# A lower bound from sets of anticommuting Pauli strings: 2 electrons in 3 orbitals of [H₂B···H···H]⁺ with H1 1.56 Å from B and 0.89 Å from H5

The reacting complex [H₂B···H···H]⁺, with H1 1.56 Å from B and 0.89 Å from H5, in a straight line. We keep 2 electrons in 3 localized RHF/def2-SVP orbitals, and freeze the other 6. Filled in the mean field: 1 = σ(B–H1–H5). Empty: 2 = p(B), 3 = σ*(H1–H5). Only the repulsion integrals that round to at least 20 millihartree in size are kept, and the mean field of the others is included in h.

H = Σ h_pq E_pq + ½ Σ (pq|rs) (E_pq E_rs − δ_qr E_ps), where E_pq = a†_p↑ a_q↑ + a†_p↓ a_q↓. It is defined by these rounded integrals, in units of 10 millihartree, with h_pq = h_qp and (pq|rs) = (qp|rs) = (rs|pq). Any others are zero.
h11 = −151, h22 = −76, h33 = −86, h13 = −5
(11|11) = 60, (11|22) = 28, (11|33) = 58, (22|22) = 48, (22|33) = 24, (33|33) = 66
(13|13) = 15
(11|13) = 5, (22|13) = 5, (33|13) = −3

Proved bounds are rounded outwards, and the gaps between them come from the printed numbers. Means, estimates and other approximate numbers below are rounded one at a time, so a list of them can miss its exact total in the last digit, and one that shows as zero may just be small. The bounds and gains that are used to compare choices come from unrounded coefficients, so a proof with rounded ones can differ from them. Choices that are combined are tuned again together, so their gains do not simply add.

The aim is to bound the lowest energy E with one up and one down electron from below, mainly by using which terms of H anticommute.

## Pauli strings

Give each spin orbital a qubit, and write a string as its 3 up qubits, a dot and its 3 down qubits. The Jordan–Wigner mapping turns an occupation into (1 − Z)/2, and a hop a†_p a_q + a†_q a_p into (XZ…ZX + YZ…ZY)/2, running from p to q. With fixed numbers of up and down electrons, exchanging X and Y in a half that has an even number of each, as all of ours do, leaves a string's mean unchanged, and so does exchanging the two halves, in a ground state that is even or odd under reversing all spins. So we may add up the coefficients of such equivalent strings, and later use whichever of them is convenient. Then E is the mean, in that ground state, of
−167 + 42.5 ZII·III − 21.5 IIZ·III + 14 ZZI·III + 21.5 ZIZ·III + 15 ZII·ZII + 14 ZII·IZI + 29 ZII·IIZ + 12 IZZ·III + 12 IZI·IZI + 12 IZI·IIZ + 16.5 IIZ·IIZ − 5 XIX·III + 2 XZX·III − 5 XZX·ZII − 5 XZX·IZI + 3 XZX·IIZ + 15 XZX·XZX

Each string P has P² = 1, so 1 ± P = (1 ± P)²/2 is a square. Bounding every string by itself gives E ≥ −167 − 245 = −412.

## A trial state

H is small enough to diagonalize numerically, so we use the ground state and its energy to choose a short trial state, allowing up to nine configurations and 36 determinants in all. For an upper bound, mix these configurations, where |200⟩ means a†_1↑ a†_1↓ acting on the vacuum, and so on:
φ1 = |200⟩
φ2 = |002⟩
The determinant |200⟩ has the energy −2·151 + 60 = −242. By the Slater–Condon rules, the lower triangle of ⟨φi|H + 242|φj⟩ is
φ1: 0
φ2: 15, 136
Take ψ = 10 φ1 − φ2. Then ⟨ψ|H + 242|ψ⟩ = −164 and ⟨ψ|ψ⟩ = 101, so E ≤ −242 − 164/101 ≤ −243.62.

## Using the numbers of electrons

A term c P wastes |c| + c ⟨P⟩, which we work out, like the later slacks and sums of squares, from unrounded means. In ψ, the strings with only Z waste about 136.3, and the others waste 32.0. But the numbers of electrons are fixed, so
M↑ = −1 + ZII·III + IZI·III + IIZ·III
is zero. So we can add ½ (M B + B M) for any B, which is the product M B without the pairs of strings that anticommute. Each string in B adds its coefficient to all its products with a single Z, so it can reduce several of them at once. We can also subtract a product (1 ± P)(1 ± P′) of commuting strings, which is a square, and wastes little if one factor nearly vanishes in ψ. We let B have a constant, each single Z and each hop with a nonzero (pq|rr), and allow every product in which P and P′ are single Z, or are ZZ that share a Z. We expect good multiples to cancel the strings whose signs are wrong for ψ, and to leave large ones with the right sign, as the next step will need those. To find the multiples, we don't use ψ, but look ahead, and tune them for a high bound together with sets of anticommuting strings of any size, with a small penalty on the products. We keep those multiples throughout, though others may suit single strings or pairs better. With multiples that were tuned numerically, together with anticommuting sets, adding
M↑ (−12.75 + 0.25 ZII·III − 0.5 IZI·III − 11.5 IIZ·III − 2.5 III·ZII − 11.75 III·IZI − 16.5 III·IIZ + XZX·III + III·XZX)
and subtracting
2.5(1 + ZII·III)(1 + III·ZII) + 0.25(1 − IZI·III)(1 − III·IZI) + 10(1 + ZIZ·III)(1 + ZII·ZII)
leaves the constant −178.75 and these strings.

| string | coefficient | mean in ψ |
| --- | --- | --- |
| ZII·III | 27 | −0.98 |
| IIZ·III | −6.25 | 0.98 |
| ZZI·III | 13.75 | −0.98 |
| ZIZ·III | 0.25 | −1.00 |
| ZII·IZI | −0.25 | −0.98 |
| IZI·IIZ | −16.25 | 0.98 |
| XIX·III | −4 | 0.00 |
| XZX·ZII | −4 | 0.00 |
| XZX·IZI | −4 | 0.00 |
| XZX·IIZ | 4 | 0.00 |
| XZX·XZX | 15 | −0.20 |

The products waste about 0.1. Now the strings with only Z waste about 1.7 and the others 28.0, and bounding each by itself gives E ≥ −178.75 − 94.75 = −273.5.

## Pairs of anticommuting strings

Two strings anticommute when the number of places at which they have different letters, neither of them I, is odd. If all the strings in A = Σ c P anticommute with each other, their cross terms cancel and A² = Σ c². So for any r ≥ √(Σ c²), r + A ≥ (r + A)²/2r ≥ 0, and the whole set costs r in place of Σ |c|. We take r to be that root, rounded up. A small term x that joins a large term z then adds only about x²/2z. So we expect a string whose mean is small to do best with a partner that is large and already has the right sign. A large string can be divided among several sets, and it is best divided in proportion to the sizes of its partners.

Searching numerically through the 31 inequivalent pairs for the best bound, and then dropping any that add little, gives these.

| set | r | slack in ψ |
| --- | --- | --- |
| −6.25 IIZ·III − 4 XZX·ZII | 7.43 | 1.30 |
| 8.55 ZZI·III + 4 XZX·IIZ | 9.44 | 1.06 |
| −8.15 IZI·IIZ − 4 III·XIX | 9.08 | 1.09 |
| −8.1 IZI·IIZ − 4 IZI·XZX | 9.04 | 1.10 |
| 27 ZII·III + 12.6 XZX·XZX | 29.8 | 0.84 |
| 5.2 ZZI·III + 2.4 XZX·XZX | 5.73 | 0.16 |

That leaves, outside any set,
0.25 ZIZ·III − 0.25 ZII·IZI
whose sizes add up to 0.5, with a slack of about 0.50 in ψ.
Hence E ≥ −178.75 − 7.43 − 9.44 − 9.08 − 9.04 − 29.8 − 5.73 − 0.5 = −249.77.

## Larger sets

The same square shows that the means of anticommuting strings obey the uncertainty relation Σ ⟨P⟩² ≤ 1. The bound above, with its best shares, would be reached if each string had the mean −c/r of its set, or ±1 outside any set. A larger set can help only if those means break the relation. Repeat the numerical search, with sets of any size. Its result includes three larger sets. The table has those, and for comparison four random sets, cut to their three largest strings. The last column is what each would add alone to the pairs' bound (computed, not proved).

| source | strings | means that reach the bound | their sum of squares | the same sum in ψ | gain |
| --- | --- | --- | --- | --- | --- |
| the search | ZII·III, XZX·IIZ, XZX·XZX | −0.91, −0.42, −0.42 | 1.18 | 1.00 | 1.3 |
| the search | ZZI·III, XZX·ZII, XZX·XZX | −0.91, 0.54, −0.42 | 1.29 | 1.00 | 0.6 |
| the search | IIZ·III, XZX·IIZ, XZX·XZX | 0.84, −0.42, −0.42 | 1.07 | 1.00 | 0.0 |
| random | ZII·III, XZX·ZII, XZX·XZX | −0.91, 0.54, −0.42 | 1.29 | 1.00 | 0.9 |
| random | ZZI·III, XZX·IIZ, XZX·XZX | −0.91, −0.42, −0.42 | 1.18 | 1.00 | 1.0 |
| random | ZII·IZI, XZX·ZII, XZX·XZX | 1.00, 0.54, −0.42 | 1.47 | 1.00 | 0.1 |
| random | ZII·IZI, XZX·IIZ, XZX·XZX | 1.00, −0.42, −0.42 | 1.36 | 1.00 | 0.0 |

In full, that search gives these sets.

| set | r | slack in ψ |
| --- | --- | --- |
| 9.3 ZII·III − 4 XIX·III | 10.13 | 1.01 |
| −16.25 IZI·IIZ − 4 IZI·XZX | 16.74 | 0.81 |
| 13.75 ZZI·III − 4 XZX·ZII + 5.6 XZX·XZX | 15.38 | 0.79 |
| 17.7 ZII·III + 3 XZX·IIZ + 6.9 XZX·XZX | 19.24 | 0.52 |
| −6.25 IIZ·III + XZX·IIZ + 2.5 XZX·XZX | 6.81 | 0.19 |

That leaves, outside any set,
0.25 ZIZ·III − 0.25 ZII·IZI
whose sizes add up to 0.5, with a slack of about 0.50 in ψ.
Hence E ≥ −178.75 − 10.13 − 16.74 − 15.38 − 19.24 − 6.81 − 0.5 = −247.55.

## Result

So −247.55 ≤ E ≤ −243.62 is proved for this Hamiltonian. The window is 3.93 wide (about 39 millihartree). Diagonalizing in floating point gives E ≈ −243.65, which isn't part of the proof.

# The same method for one S–H σ bond and one lone pair of [HC≡C···H···SH]⁻ with H1 2.34 Å from C2 and 1.33 Å from S

The reacting complex [HC≡C···H···SH]⁻, with H1 2.34 Å from C2 and 1.33 Å from S, in a straight line. We keep 4 electrons in 3 localized RHF/6-31G* orbitals, and freeze the other 28. Filled in the mean field: 1 = σ(H1–S), 2 = sp(C2). Empty: 3 = σ*(H1–S). Only the repulsion integrals that round to at least 20 millihartree in size are kept, and the mean field of the others is included in h.

H = Σ h_pq E_pq + ½ Σ (pq|rs) (E_pq E_rs − δ_qr E_ps), where E_pq = a†_p↑ a_q↑ + a†_p↓ a_q↓. It is defined by these rounded integrals, in units of 10 millihartree, with h_pq = h_qp and (pq|rs) = (qp|rs) = (rs|pq). Any others are zero.
h11 = −165, h22 = −125, h33 = −89, h12 = −4, h13 = −13
(11|11) = 64, (11|22) = 23, (11|33) = 55, (22|22) = 60, (22|33) = 26, (33|33) = 55
(13|13) = 13, (23|23) = 2
(11|13) = 3, (11|23) = 4, (22|13) = 5, (22|23) = −7, (33|13) = 8, (33|23) = 4
(12|13) = 2

The aim is to bound the lowest energy E with two up and two down electrons from below, mainly by using which terms of H anticommute.

## Pauli strings

Give each spin orbital a qubit, and write a string as its 3 up qubits, a dot and its 3 down qubits. With fixed numbers of up and down electrons, exchanging X and Y in a half that has an even number of each, as all of ours do, leaves a string's mean unchanged, and so does exchanging the two halves, in a ground state that is even or odd under reversing all spins. So we may add up the coefficients of such equivalent strings, and later use whichever of them is convenient. Then E is the mean, in that ground state, of
−237.75 + 61.5 ZII·III + 47 IZI·III − 12 IIZ·III + 11.5 ZZI·III + 21 ZIZ·III + 16 ZII·ZII + 11.5 ZII·IZI + 27.5 ZII·IIZ + 12 IZZ·III + 15 IZI·IZI + 13 IZI·IIZ + 13.75 IIZ·IIZ − 8 XXI·III − 5 XIX·III − 5 XZX·III − 3 XZX·ZII − 5 XZX·IZI − 8 XZX·IIZ + 3 IXX·III − 2 ZXX·III − 4 IXX·ZII + 7 IXX·IZI − 4 IXX·IIZ + 4 XXI·XZX + 13 XZX·XZX + 2 IXX·IXX

Bounding every string by itself gives E ≥ −237.75 − 334.75 = −572.5.

## A trial state

H is small enough to diagonalize numerically, so we use the ground state and its energy to choose a short trial state, allowing up to nine configurations and 36 determinants in all. For an upper bound, mix these configurations, where |220⟩ means a†_1↑ a†_1↓ a†_2↑ a†_2↓ acting on the vacuum, and so on:
φ1 = |220⟩
φ2 = |022⟩
The determinant |220⟩ has the energy −2·165 − 2·125 + 64 + 60 + 4·23 = −364. By the Slater–Condon rules, the lower triangle of ⟨φi|H + 364|φj⟩ is
φ1: 0
φ2: 13, 151
Take ψ = 10 φ1 − φ2. Then ⟨ψ|H + 364|ψ⟩ = −109 and ⟨ψ|ψ⟩ = 101, so E ≤ −364 − 109/101 ≤ −365.07.

## Using the numbers of electrons

A term c P wastes |c| + c ⟨P⟩, which we work out, like the later slacks and sums of squares, from unrounded means. In ψ, the strings with only Z waste about 137.0, and the others waste 70.4. But the numbers of electrons are fixed, so
M↑ = 1 + ZII·III + IZI·III + IIZ·III
is zero. So we can add ½ (M B + B M) for any B, which is the product M B without the pairs of strings that anticommute. With multiples that were tuned numerically, together with anticommuting sets, adding
M↑ (12 − 10.5 ZII·III − IZI·III + 7 IIZ·III − 16 III·ZII − 1.5 III·IZI − 11.5 III·IIZ + 5 III·XZX)
and subtracting
13.5(1 + IZI·III)(1 + III·IZI) + 2.25(1 − IIZ·III)(1 − III·IIZ)
leaves the constant −246 and these strings.

| string | coefficient | mean in ψ |
| --- | --- | --- |
| ZII·III | 47 | −0.98 |
| IZI·III | 29.5 | −1.00 |
| ZIZ·III | 17.5 | −1.00 |
| ZII·IZI | −6 | 0.98 |
| IZZ·III | 18 | −0.98 |
| XXI·III | −8 | 0.00 |
| XIX·III | −5 | 0.00 |
| XZX·ZII | 2 | 0.00 |
| XZX·IIZ | −3 | 0.00 |
| IXX·III | 3 | 0.00 |
| ZXX·III | −2 | 0.00 |
| IXX·ZII | −4 | 0.00 |
| IXX·IZI | 7 | 0.00 |
| IXX·IIZ | −4 | 0.00 |
| XXI·XZX | 4 | 0.00 |
| XZX·XZX | 13 | −0.20 |
| IXX·IXX | 2 | 0.00 |

The products waste about 0.1. Now the strings with only Z waste about 1.4 and the others 54.4, and bounding each by itself gives E ≥ −246 − 175 = −421.

## Pairs of anticommuting strings

Searching numerically through the 98 inequivalent pairs for the best bound, and then dropping any that add little, gives these.

| set | r | slack in ψ |
| --- | --- | --- |
| 20.2 ZII·III − 8 XXI·III | 21.73 | 1.93 |
| 9 IZZ·III − 5 YIY·III | 10.3 | 1.48 |
| 3.6 IZZ·III + 2 XZX·ZII | 4.12 | 0.59 |
| 5.4 IZZ·III − 3 XZX·IIZ | 6.18 | 0.89 |
| 4.8 ZIZ·III + 3 IYY·III | 5.67 | 0.87 |
| 3.2 ZIZ·III − 2 ZXX·III | 3.78 | 0.58 |
| 6.3 ZIZ·III − 4 IYY·ZII | 7.47 | 1.17 |
| 13.7 IZI·III + 7 IYY·IZI | 15.39 | 1.69 |
| 7.9 IZI·III − 4 IYY·IIZ | 8.86 | 0.96 |
| 7.9 IZI·III + 4 YYI·XZX | 8.86 | 0.96 |
| 26.8 ZII·III + 10.6 XZX·XZX | 28.83 | 0.46 |
| −6 ZII·IZI + 2.4 XZX·YZY | 6.47 | 0.11 |
| 3.2 ZIZ·III + 2 IYY·IXX | 3.78 | 0.58 |

Hence E ≥ −246 − 21.73 − 10.3 − 4.12 − 6.18 − 5.67 − 3.78 − 7.47 − 15.39 − 8.86 − 8.86 − 28.83 − 6.47 − 3.78 = −377.44.

## Larger sets

Repeat the numerical search, with sets of any size. Its result includes eight larger sets. The table has the three with the largest r, and for comparison four random sets, cut to their three largest strings. The last column is what each would add alone to the pairs' bound (computed, not proved).

| source | strings | means that reach the bound | their sum of squares | the same sum in ψ | gain |
| --- | --- | --- | --- | --- | --- |
| the search | ZII·III, XXI·III, XZX·ZII, XZX·XXI, XZX·XZX | −0.93, 0.37, −0.49, −0.45, −0.37 | 1.58 | 1.00 | 4.1 |
| the search | ZII·III, XZX·IIZ, YYI·XZX, YZY·XZX | −0.93, 0.49, −0.45, −0.37 | 1.44 | 1.00 | 2.5 |
| the search | ZIZ·III, IXX·IZI, YYI·XZX, IXX·IYY | −0.85, −0.45, −0.45, −0.53 | 1.41 | 1.00 | 0.8 |
| random | ZII·IZI, III·XXI, III·ZXX | 0.93, 0.37, 0.53 | 1.28 | 0.96 | 0.7 |
| random | IZZ·III, XXI·III, YIY·III | −0.87, 0.37, 0.49 | 1.14 | 0.96 | 0.6 |
| random | XXI·III, IZI·IXX, XZX·XZX | 0.37, −0.45, −0.37 | 0.48 | 0.04 | 0.0 |
| random | XIX·III, IIZ·XZX, IIZ·IXX | 0.49, 0.49, 0.45 | 0.68 | 0.00 | 0.0 |

In full, that search gives these sets.

| set | r | slack in ψ |
| --- | --- | --- |
| 18 IZZ·III − 2.3 XXI·III − 3.6 YIY·III | 18.5 | 0.86 |
| 10.1 IZI·III − 1.3 XXI·III + 3 IYY·III | 10.62 | 0.52 |
| 6.7 IZI·III − 0.9 XXI·III − 2 ZXX·III | 7.05 | 0.35 |
| −6 ZII·IZI − 1.4 XIX·III − 4 ZII·IXX + 0.3 YYI·YZY | 7.36 | 1.48 |
| 27 ZII·III − 3.5 XXI·III + 2 XZX·ZII + 1.3 XZX·XXI + 7.5 XZX·XZX | 28.35 | 0.40 |
| 20 ZII·III − 3 XZX·IIZ + 0.9 YYI·XZX + 5.5 YZY·XZX | 20.98 | 0.29 |
| 12.7 IZI·III − 4 IXX·IIZ + 0.6 XXI·XZX + 0.8 IXX·IXX | 13.36 | 0.66 |
| 17.5 ZIZ·III + 7 IXX·IZI + 0.9 YYI·XZX + 1.2 IXX·IYY | 18.91 | 1.41 |

Hence E ≥ −246 − 18.5 − 10.62 − 7.05 − 7.36 − 28.35 − 20.98 − 13.36 − 18.91 = −371.13.

## Result

So −371.13 ≤ E ≤ −365.07 is proved for this Hamiltonian. The window is 6.06 wide (about 61 millihartree). Diagonalizing in floating point gives E ≈ −365.17, which isn't part of the proof.

# The same method for 3 electrons in 3 orbitals of the methyleneamidogen radical with its C–H3 and C–H4 bonds stretched to 1.95 Å

The methyleneamidogen radical (CH₂N, SMILES C=[N]), with its C–H3 and C–H4 bonds stretched from 1.10 to 1.95 Å. We keep 3 electrons in 3 localized ROHF/6-31G* orbitals of the doublet, and freeze the other 12. Filled in the mean field: 1 = σ(H3–C–H4). Half filled: 2 = p(N) + s(H3) − s(H4). Empty: 3 = σ*(H3–C–H4).

H = Σ h_pq E_pq + ½ Σ (pq|rs) (E_pq E_rs − δ_qr E_ps), where E_pq = a†_p↑ a_q↑ + a†_p↓ a_q↓. It is defined by these rounded integrals, in units of 10 millihartree, with h_pq = h_qp and (pq|rs) = (qp|rs) = (rs|pq). Any others are zero.
h11 = −136, h22 = −92, h33 = −95, h13 = 13
(11|11) = 49, (11|22) = 30, (11|33) = 40, (22|22) = 33, (22|33) = 33, (33|33) = 41
(12|12) = 5, (13|13) = 11, (23|23) = 12
(11|13) = −11, (22|13) = 2, (33|13) = −2
(12|23) = 7

The aim is to bound the lowest energy E with two up and one down electron from below, mainly by using which terms of H anticommute.

## Pauli strings

Give each spin orbital a qubit, and write a string as its 3 up qubits, a dot and its 3 down qubits. With fixed numbers of up and down electrons, exchanging X and Y in a half that has an even number of each, as all of ours do, leaves a string's mean unchanged. So we may add up the coefficients of such equivalent strings, and later use whichever of them is convenient. Then E is the mean, in the ground state, of
−203.25 + 24.75 ZII·III + 10.5 IZI·III + 6.5 IIZ·III + 24.75 III·ZII + 10.5 III·IZI + 6.5 III·IIZ + 6.25 ZZI·III + 7.25 ZIZ·III + 12.25 ZII·ZII + 7.5 ZII·IZI + 10 ZII·IIZ + 5.25 IZZ·III + 7.5 IZI·ZII + 8.25 IZI·IZI + 8.25 IZI·IIZ + 10 IIZ·ZII + 8.25 IIZ·IZI + 10.25 IIZ·IIZ + 6.25 III·ZZI + 7.25 III·ZIZ + 5.25 III·IZZ + 2.5 XIX·III + 5 XZX·III + 5.5 XZX·ZII − XZX·IZI + XZX·IIZ + 2.5 III·XIX + 5 III·XZX + 5.5 ZII·XZX − IZI·XZX + IIZ·XZX + 5 XXI·XXI + 7 XXI·IXX + 11 XZX·XZX + 7 IXX·XXI + 12 IXX·IXX

Bounding every string by itself gives E ≥ −203.25 − 275.25 = −478.5.

## A trial state

H is small enough to diagonalize numerically, so we use the ground state and its energy to choose a short trial state, allowing up to nine configurations and 36 determinants in all. For an upper bound, mix these configurations, where |2↑0⟩ means a†_1↑ a†_1↓ a†_2↑ acting on the vacuum, and so on:
φ1 = |2↑0⟩
φ2 = |0↑2⟩
φ3 = |↑↓↑⟩ − |↓↑↑⟩
The determinant |2↑0⟩ has the energy −2·136 − 92 + 49 + 2·30 − 5 = −260. By the Slater–Condon rules, the lower triangle of ⟨φi|H + 260|φj⟩ is
φ1: 0
φ2: 11, 73
φ3: 10, −20, 67
Take ψ = 10 φ1 − 2 φ2 − 2 φ3. Then ⟨ψ|H + 260|ψ⟩ = −440 and ⟨ψ|ψ⟩ = 112, so E ≤ −260 − 440/112 ≤ −263.92.

## Using the numbers of electrons

A term c P wastes |c| + c ⟨P⟩, which we work out, like the later slacks and sums of squares, from unrounded means. In ψ, the strings with only Z waste about 151.1, because they can't all take their best signs at once, and the others waste 63.4. But the numbers of electrons are fixed, so
M↑ = 1 + ZII·III + IZI·III + IIZ·III
M↓ = −1 + III·ZII + III·IZI + III·IIZ
are zero. So we can add ½ (M B + B M) for any B, which is the product M B without the pairs of strings that anticommute. With multiples that were tuned numerically, together with anticommuting sets, adding
M↑ (−6.5 − 4.5 ZII·III − 1.75 IZI·III − 2.75 IIZ·III − 8.5 III·ZII − 6.5 III·IZI − 8.75 III·IIZ − 2.5 XZX·III − III·XZX) + M↓ (−10.25 − ZII·III + 0.5 IZI·III − 1.5 IIZ·III + 3.5 III·ZII − 1.5 III·IZI − 3.75 III·IIZ + XZX·III)
and subtracting
2.5(1 + ZII·III)(1 + III·ZII) + 0.25(1 + ZII·ZII)(1 + ZII·IIZ) + 0.25(1 + IZZ·III)(1 + IZI·IZI)
leaves the constant −213.25 and these strings.

| string | coefficient | mean in ψ |
| --- | --- | --- |
| ZII·III | 12.25 | −0.86 |
| IZI·III | 1.75 | −0.93 |
| IIZ·III | −1.25 | 0.79 |
| III·IZI | −4.75 | 0.93 |
| III·IIZ | −8.75 | 0.93 |
| IZZ·III | 0.5 | −0.86 |
| IZI·ZII | −0.5 | 0.93 |
| IZI·IZI | 2 | −1.00 |
| III·ZZI | 8.25 | −0.93 |
| III·ZIZ | 6.75 | −0.93 |
| XZX·III | 1.5 | 0.36 |
| XZX·ZII | 6.5 | −0.36 |
| XZX·IIZ | 2 | 0.36 |
| III·XIX | 2.5 | −0.07 |
| III·XZX | 4 | −0.07 |
| ZII·XZX | 4.5 | −0.07 |
| IZI·XZX | −2 | 0.07 |
| XXI·XXI | 5 | 0.07 |
| XXI·IXX | 7 | −0.07 |
| XZX·XZX | 11 | −0.36 |
| IXX·XXI | 7 | −0.36 |
| IXX·IXX | 12 | 0.00 |

The products waste about 0.4. Now the strings with only Z waste about 4.3 and the others 56.4, and bounding each by itself gives E ≥ −213.25 − 111.75 = −325.

## Pairs of anticommuting strings

Searching numerically through the 99 inequivalent pairs for the best bound, and then dropping any that add little, gives these.

| set | r | slack in ψ |
| --- | --- | --- |
| −4.1 III·IIZ + 4 III·XZX | 5.73 | 1.64 |
| −4.65 III·IIZ + 4.5 ZII·XZX | 6.48 | 1.84 |
| 2 XZX·IIZ − 2 IZI·XZX | 2.83 | 3.40 |
| 6.5 XZX·ZII + 5 YYI·XXI | 8.21 | 6.25 |
| 6.45 III·ZZI + 7 XXI·IYY | 9.52 | 3.03 |
| 12.25 ZII·III + 11 XZX·XZX | 16.47 | 2.04 |
| 6.75 III·ZIZ + 5.1 IYY·YYI | 8.47 | 0.38 |
| 2.5 III·XIX + 1.9 IYY·YYI | 3.15 | 2.29 |
| −1.25 IIZ·III + 1.4 IXX·IYY | 1.88 | 0.90 |
| 1.5 XZX·III + 1.6 IXX·IYY | 2.2 | 2.74 |
| 1.75 IZI·III + 1.9 IYY·IXX | 2.59 | 0.97 |
| −4.75 III·IZI + 5.1 IYY·IXX | 6.97 | 2.56 |
| 1.8 III·ZZI + 2 IYY·IYY | 2.7 | 1.03 |

That leaves, outside any set,
0.5 IZZ·III − 0.5 IZI·ZII + 2 IZI·IZI
whose sizes add up to 3, with a slack of about 0.11 in ψ.
Hence E ≥ −213.25 − 5.73 − 6.48 − 2.83 − 8.21 − 9.52 − 16.47 − 8.47 − 3.15 − 1.88 − 2.2 − 2.59 − 6.97 − 2.7 − 3 = −293.45.

## Larger sets

Repeat the numerical search, with sets of any size. Its result includes ten larger sets. The table has the three with the largest r, and for comparison four random sets, cut to their three largest strings. The last column is what each would add alone to the pairs' bound (computed, not proved).

| source | strings | means that reach the bound | their sum of squares | the same sum in ψ | gain |
| --- | --- | --- | --- | --- | --- |
| the search | ZII·III, XZX·ZII, YYI·XXI, XXI·IYY, XZX·XZX | −0.74, −0.79, −0.61, −0.74, −0.67 | 2.54 | 1.00 | 9.6 |
| the search | III·ZIZ, XXI·XXI, XXI·IYY, IYY·YYI, IYY·IXX | −0.80, −0.61, −0.74, −0.60, −0.74 | 2.45 | 1.00 | 4.6 |
| the search | III·IIZ, III·XZX, XXI·IXX, IYY·IXX | 0.72, −0.70, −0.74, −0.74 | 2.08 | 0.87 | 3.0 |
| random | III·IIZ, XXI·IYY, IYY·IYY | 0.72, −0.74, −0.74 | 1.60 | 0.87 | 0.8 |
| random | III·ZZI, XXI·IYY, IYY·IYY | −0.68, −0.74, −0.74 | 1.54 | 0.87 | 2.4 |
| random | XZX·ZII, YYI·YYI, IXX·IYY | −0.79, −0.61, −0.74 | 1.54 | 0.13 | 2.0 |
| random | IZI·XZX, XXI·IYY, IYY·IYY | 0.71, −0.74, −0.74 | 1.58 | 0.01 | 0.4 |

In full, that search gives these sets.

| set | r | slack in ψ |
| --- | --- | --- |
| 9.35 ZII·III + 6.5 XZX·ZII + 2.2 YYI·XXI + 1.8 XXI·IYY + 5.4 XZX·XZX | 12.92 | 0.68 |
| 2.9 ZII·III + 2 XZX·IIZ + 0.6 XXI·XXI + 0.5 YYI·IYY + 1.6 XZX·YZY | 3.95 | 1.61 |
| −1.25 IIZ·III + 1.5 XZX·III + IXX·XXI + 0.7 IXX·IYY | 2.31 | 1.51 |
| −4.65 III·IIZ + 4 III·XZX + 0.8 XXI·IXX + 2 IYY·IXX | 6.51 | 1.85 |
| −4.1 III·IIZ + 2.6 ZII·XZX + 0.7 XXI·IYY + 2.3 XZX·XZX + 1.7 IYY·IXX | 5.68 | 0.82 |
| 3.05 III·ZZI + 1.9 ZII·XZX + 0.5 XXI·IYY + 1.7 XZX·XZX + 1.3 IYY·IXX | 4.22 | 0.61 |
| −4.75 III·IZI + 0.9 XXI·XXI + 0.7 XXI·IYY + 2.5 IYY·YYI + 1.7 IYY·IXX | 5.75 | 0.46 |
| 6.75 III·ZIZ + 1.3 XXI·XXI + 1.1 XXI·IYY + 3.5 IYY·YYI + 2.4 IYY·IXX | 8.16 | 0.66 |
| 2.9 III·ZZI + 2.5 III·XIX + 0.5 XXI·IYY + 1.2 IYY·IYY | 4.05 | 1.14 |
| 2.3 III·ZZI − 2 IZI·XZX + 0.4 XXI·IYY + IYY·IYY | 3.24 | 0.93 |

That leaves, outside any set,
1.75 IZI·III + 0.5 IZZ·III − 0.5 IZI·ZII + 2 IZI·IZI
whose sizes add up to 4.75, with a slack of about 0.23 in ψ.
Hence E ≥ −213.25 − 12.92 − 3.95 − 2.31 − 6.51 − 5.68 − 4.22 − 5.75 − 8.16 − 4.05 − 3.24 − 4.75 = −274.79.

## Result

So −274.79 ≤ E ≤ −263.92 is proved for this Hamiltonian. The window is 10.87 wide (about 109 millihartree). Diagonalizing in floating point gives E ≈ −264.14, which isn't part of the proof.